Ground-state bootstrap of a soft mode with two components

On the whole of ℝ², with ħ = 1, H = ½(p_x² + p_y²) + V and
  V = 3(x² + y²) + 0.25(x² + y²)² + 0.1(x² + y²)³ − 2(x³ − 3xy²) + x².
Bound the ground energy E₀ on both sides.

Bounds, including derived ones, are rounded outwards (lower ones down, upper ones up). Widths and growth factors come from the printed numbers, and keep two significant digits.

Expanded, V = 0.1x⁶ + 0.3x⁴y² + 0.3x²y⁴ + 0.1y⁶ + 0.25x⁴ + 0.5x²y² + 0.25y⁴ − 2x³ + 6xy² + 4x² + 3y². The ground state is invariant under y → −y. The partial derivatives of V are
  V_x = 0.6x⁵ + 1.2x³y² + 0.6xy⁴ + x³ + xy² − 6x² + 6y² + 8x
  V_y = 0.6x⁴y + 1.2x²y³ + 0.6y⁵ + x²y + y³ + 12xy + 6y
Stationarity, ⟨[H, O]⟩ = 0, gives
  O = xp_x: ⟨p_x²⟩ = 0.6⟨x⁶⟩ + 1.2⟨x⁴y²⟩ + 0.6⟨x²y⁴⟩ + ⟨x⁴⟩ + ⟨x²y²⟩ − 6⟨x³⟩ + 6⟨xy²⟩ + 8⟨x²⟩
  O = yp_y: ⟨p_y²⟩ = 0.6⟨x⁴y²⟩ + 1.2⟨x²y⁴⟩ + 0.6⟨y⁶⟩ + ⟨x²y²⟩ + ⟨y⁴⟩ + 12⟨xy²⟩ + 6⟨y²⟩
  O = p_x: 0.6⟨x⁵⟩ + 1.2⟨x³y²⟩ + 0.6⟨xy⁴⟩ + ⟨x³⟩ + ⟨xy²⟩ − 6⟨x²⟩ + 6⟨y²⟩ + 8⟨x⟩ = 0
So E₀ = ⟨ε⟩, with ε = 0.4x⁶ + 1.2x⁴y² + 1.2x²y⁴ + 0.4y⁶ + 0.75x⁴ + 1.5x²y² + 0.75y⁴ − 5x³ + 15xy² + 8x² + 6y².

Every state has ⟨O†O⟩ ≥ 0, and the ground state also has ⟨O†[H, O]⟩ ≥ 0, as O cannot lower its energy. For O = ∂_x + W, with a polynomial W, these are ⟨P⟩ ≥ 0 and ⟨N⟩ ≥ 0, where
  P = xV_x + W² − W_x, N = ½V_xx − 2WV_x + 0.5|∇W|², and likewise in the other variables.

From below:
  O = ∂_x + 0.02 + 2.9x − 0.69x² + 0.77y² + 0.05x³ + 0.03xy²: P₁ = 0.6025x⁶ + 1.203x⁴y² + 0.6009x²y⁴ − 0.069x⁵ + 0.0356x³y² + 0.0462xy⁴ + 1.7661x⁴ + 0.1114x²y² + 0.5929y⁴ − 10x³ + 10.4672xy² + 16.2324x² + 0.0008y² + 1.496x − 2.8996
  O = ∂_y + 2.4y + 1.5xy + 0.04x²y + 0.05y³: P₂ = 0.6016x⁴y² + 1.204x²y⁴ + 0.6025y⁶ + 0.12x³y² + 0.15xy⁴ + 3.442x²y² + 1.24y⁴ + 19.2xy² − 0.04x² + 11.61y² − 1.5x − 2.4
  ε − 0.49P₁ − 0.51P₂ = 0.104775x⁶ + 0.303714x⁴y² + 0.291519x²y⁴ + 0.092725y⁶ + 0.03381x⁵ − 0.078644x³y² − 0.099138xy⁴ − 0.115389x⁴ − 0.310006x²y² − 0.172921y⁴ − 0.1x³ + 0.079072xy² + 0.066524x² + 0.078508y² + 0.03196x + 2.644804
This equals 2.638 + Σ vᵀGv, where the positive pivots of G's Gaussian elimination show that it is a sum of squares:
  v = (xy², x³, y², x², x, 1), G = [0.081519, 0.056857, 0.007231, 0.0287, −0.0743, −0.0109; 0.056857, 0.104775, 0.008078, 0.016905, −0.0785, −0.0152; 0.007231, 0.008078, 0.004879, 0.004647, −0.007964, −0.004346; 0.0287, 0.016905, 0.004647, 0.041611, −0.0348, −0.0101; −0.0743, −0.0785, −0.007964, −0.0348, 0.086724, 0.01598; −0.0109, −0.0152, −0.004346, −0.0101, 0.01598, 0.006804], pivots ≈ 0.082, 0.065, 0.0041, 0.030, 0.0049, 0.0011
  v = (y³, x²y, xy, y), G = [0.092725, 0.105, −0.0568, −0.0889; 0.105, 0.19, −0.0761, −0.109; −0.0568, −0.0761, 0.0473, 0.0584; −0.0889, −0.109, 0.0584, 0.0872], pivots ≈ 0.093, 0.071, 0.011, 3.7×10⁻⁴
Hence E₀ ≥ 2.638.

Give weight 1 to x and y and weight 3 to each momentum. Both conditions, for all O up to a total weight, and stationarity, for products of two such O, form a semidefinite program in the moments. Its least and greatest ⟨H⟩ bound E₀, and its duals are checked exactly. The width between the bounds is relative to the zero-point energy, E₀ − min V ≈ 2.67.

constraints | free moments | lower | upper | width | seconds
⟨V⟩ with position moments only | 15 | −0.0001 | none | — | 0.02
weight 3, without ⟨O†[H, O]⟩ ≥ 0 | 14 | 2.649 | none | — | 0.03
weight 3 (12 operators) | 19 | 2.649 | 3.48 | 0.31 | 0.06
weight 4 (21 operators) | 34 | 2.6662 | 2.681 | 0.0055 | 0.1
weight 5 (33 operators) | 52 | 2.668083 | 2.66867 | 2.2×10⁻⁴ | 0.3
weight 6 (51 operators) | 70 | 2.66814769 | 2.668163 | 5.7×10⁻⁶ | 1
weight 7 (75 operators) | 97 | 2.66814835 | 2.66814839 | 1.5×10⁻⁸ | 3

Trial states give E₀ ≤ 2.722 (Hartree product) and E₀ ≤ 2.66814836 (44 oscillator states a variable). The bootstrap's upper bound passes the first at weight 4.

With constraints left out at weight 5, each bound's distance from the opposite end of the best interval, [2.66814835, 2.66814836], grows by the factor in brackets:

restriction | lower | upper
momenta appear in no product | 2.6666 (×24) | 3.18 (×980)
no O above weight 3 mixes variables | 2.6637 (×68) | 2.751 (×160)
⟨O†O⟩ only without momenta | 2.05 (×9500) | 2.745 (×150)
no O of weight 5 acts on x | 2.66737 (×12) | 2.6730 (×9.3)
no O of weight 5 acts on y | 2.6666 (×24) | 2.6780 (×19)

The same constraints bound other means. The further columns are uncertified.

mean of | certified at weight 5 | a loose optimum at weight 3, without ⟨O†[H, O]⟩ ≥ 0 | Hartree product state
x | [−0.01880, −0.01850] | −0.023 | −0.016
x² | [0.17751, 0.17771] | 0.18 | 0.17
y² | [0.20873, 0.20920] | 0.22 | 0.19
x²y² | [0.03895, 0.03924] | 0.039 | 0.032
x⁴ | [0.09486, 0.09522] | 0.094 | 0.086
p_x² | [1.47717, 1.47766] | 1.46 | 1.50

The covariance of x² and y² is in [0.00177, 0.00219], so they are correlated. O = y − 0.45xy + 0.01x²y + 0.01y³ has zero mean, ⟨O[H, O]⟩ ≤ 0.5563 and ⟨O²⟩ ≥ 0.2421, so E₁ − E₀ ≤ 2.298 (diagonalization gives 2.290). The variance of x is at least 0.177, so the dipole sum rule makes its polarizability at least 4 × 0.177² ≥ 0.125.